Magnetization curves of an Ising model on the fcc lattice, with J₁ and J₂

The infinite fcc lattice consists of the integer points (x, y, z) with x + y + z even, with metric R² = x² + y² + z². Each site has a spin σ = ±1, and H = Σ J σᵢσⱼ, counting each pair once, with couplings labelled by symmetry class.

class | R² | example | pairs per site
1 | 2 | (0,0,0) to (1,1,0) | 6
2 | 4 | (0,0,0) to (2,0,0) | 3

Bound the least energy per site E₀ at each magnetization M from 0 to 1, for (J₁, J₂) = (8, 3), (5, 4) and (2, 1).

With spatial averages M = ⟨σ⟩ and C = ⟨σᵢσⱼ⟩, the energy per site is E = 6J₁C₁ + 3J₂C₂. An inequality that holds in every state of a small cluster can be averaged over all the cluster's symmetry images. That makes it a linear constraint on these moments in any configuration, periodic or not. Below, a, b, c, … are the values on a cluster's sites, in order, and brackets give the classes of their pairs. Coexisting domains of two structures attain the chord between their points (M, E). Kanamori's method proves a chord to be E₀ by writing E minus the chord as a sum of nonnegative terms.

For (8, 3), E = 48C₁ + 9C₂. A search of periodic cells suggests these structures, with moments (M, C₁, C₂):
I: σ = −1 only where 2x + z ≡ 0, 1 mod 4 (4-site cell, chalcopyrite-like order); (0, −1/3, 1/3); E = −13
II: σ = −1 only where x − z ≡ 0 mod 3 (3-site cell); (1/3, −1/9, 1/9); E = −13/3
III: σ = −1 only where 2x + z ≡ 0 mod 4 (4-site cell, D0₂₂ order); (1/2, 0, 2/3); E = 6
IV: σ = −1 only where 3x + 5y − z ≡ 0 mod 12 (6-site cell); (2/3, 1/3, 1/3); E = 19
V: σ = +1 everywhere; (1, 1, 1); E = 57

On the regular tetrahedron a (0,0,0), b (1,1,0), c (1,0,1), d (0,1,1) [all pairs in class 1], ⟨(a+b+c+d−1)²⟩ = 5 − 8M + 12C₁ ≥ 1, as the sum is odd, so L₁ = 1 − 2M + 3C₁ ≥ 0.
On the regular octahedron a (1,0,−1), b (1,−1,0), c (0,0,0), d (2,0,0), e (1,1,0), f (1,0,1) [ab, ac, ad, ae, bc, bd, bf, ce, cf, de, df, ef in class 1; af, be, cd in 2], ⟨(a+b+c+d+e+f−1)²⟩ = 7 − 12M + 24C₁ + 6C₂ ≥ 1, so L₂ = 1 − 2M + 4C₁ + C₂ ≥ 0.
Chord I–II is exact, as E − (26M − 13) = 4L₁ + 9L₂ ≥ 0.
On the sites of L₂, ⟨(a+b+c+d+e+f−3)²⟩ = 15 − 36M + 24C₁ + 6C₂ ≥ 1, so L₃ = 7 − 18M + 12C₁ + 3C₂ ≥ 0.
Chord II–III is exact, as E − (62M − 25) = 4L₁ + 3L₃ ≥ 0.
On (0,0,0), (1,1,0) [in class 1], L₄ = ⟨(1−a)(1−b)⟩ = 1 − 2M + C₁ ≥ 0.
Chord III–IV is exact, as E − (78M − 33) = 3L₃ + 12L₄ ≥ 0.
On (0,0,0), (2,0,0) [in class 2], L₅ = ⟨(1−a)(1−b)⟩ = 1 − 2M + C₂ ≥ 0.
Chord IV–V is exact, as E − (114M − 57) = 48L₄ + 9L₅ ≥ 0.

So in a field, with energy E − hM, M = 0 for 0 < h < 26, M = 1/3 for 26 < h < 62, M = 1/2 for 62 < h < 78, M = 2/3 for 78 < h < 114 and M = 1 for h > 114. A linear program at fixed M also bounds E₀, starting from the range that the one-site moment leaves each term alone (Fréchet's inequalities). The table gives its bound at the M of I, II, III and IV as larger clusters are admitted, and the worst gap there, relative to the 13 by which I beats a random arrangement with the same M, which has E = 0.

M | 0 | 1/3 | 1/2 | 2/3 | gap
each term alone (Fréchet) | −57 | −19 | 0 | 19 | 338%
plus L on ≤ 4 sites | −25 | −25/3 | 0 | 19 | 92%
plus L on ≤ 6 sites | −13 | −13/3 | 6 | 19 | 0

For (5, 4), E = 30C₁ + 12C₂. The candidates are:
VI: σ = −1 only where x + y − z ≡ 0 mod 4 (2-site cell, L1₁ order); (0, 0, −1); E = −12
VII: σ = −1 only where 3x + 5y − z ≡ 0, 4 mod 12 (6-site cell); (1/3, 0, −1/3); E = −4
IV: M = 2/3, E = 14
V: M = 1, E = 42

Chord VI–VII is exact, as E − (24M − 12) = (15/2)L₂ + (9/2)L₅ ≥ 0.
Chord VII–IV is exact, as E − (54M − 22) = (5/2)L₃ + (9/2)L₅ ≥ 0.
Chord IV–V is exact, as E − (84M − 42) = 30L₄ + 12L₅ ≥ 0.
So M = 0 for 0 < h < 24, M = 1/3 for 24 < h < 54, M = 2/3 for 54 < h < 84 and M = 1 for h > 84. At M = 0 the linear program's bound, with Fréchet's inequalities always kept, drops from −12 to −22 without L₂. No other single L matters there.

For (2, 1), E = 12C₁ + 3C₂. The candidates are:
VI: M = 0, E = −3
II: M = 1/3, E = −1
IV: M = 2/3, E = 5
V: M = 1, E = 15

Chord VI–II is exact, as E − (6M − 3) = 3L₂ ≥ 0.
Chord II–IV is exact, as E − (18M − 7) = L₃ ≥ 0.
Chord IV–V is exact, as E − (30M − 15) = 12L₄ + 3L₅ ≥ 0.
So M = 0 for 0 < h < 6, M = 1/3 for 6 < h < 18, M = 2/3 for 18 < h < 30 and M = 1 for h > 30. At M = 0 the linear program's bound drops from −3 to −7 without L₂. No other single L matters there.

The searches whose results were kept took 0.02 s, with candidate clusters and inequalities already listed.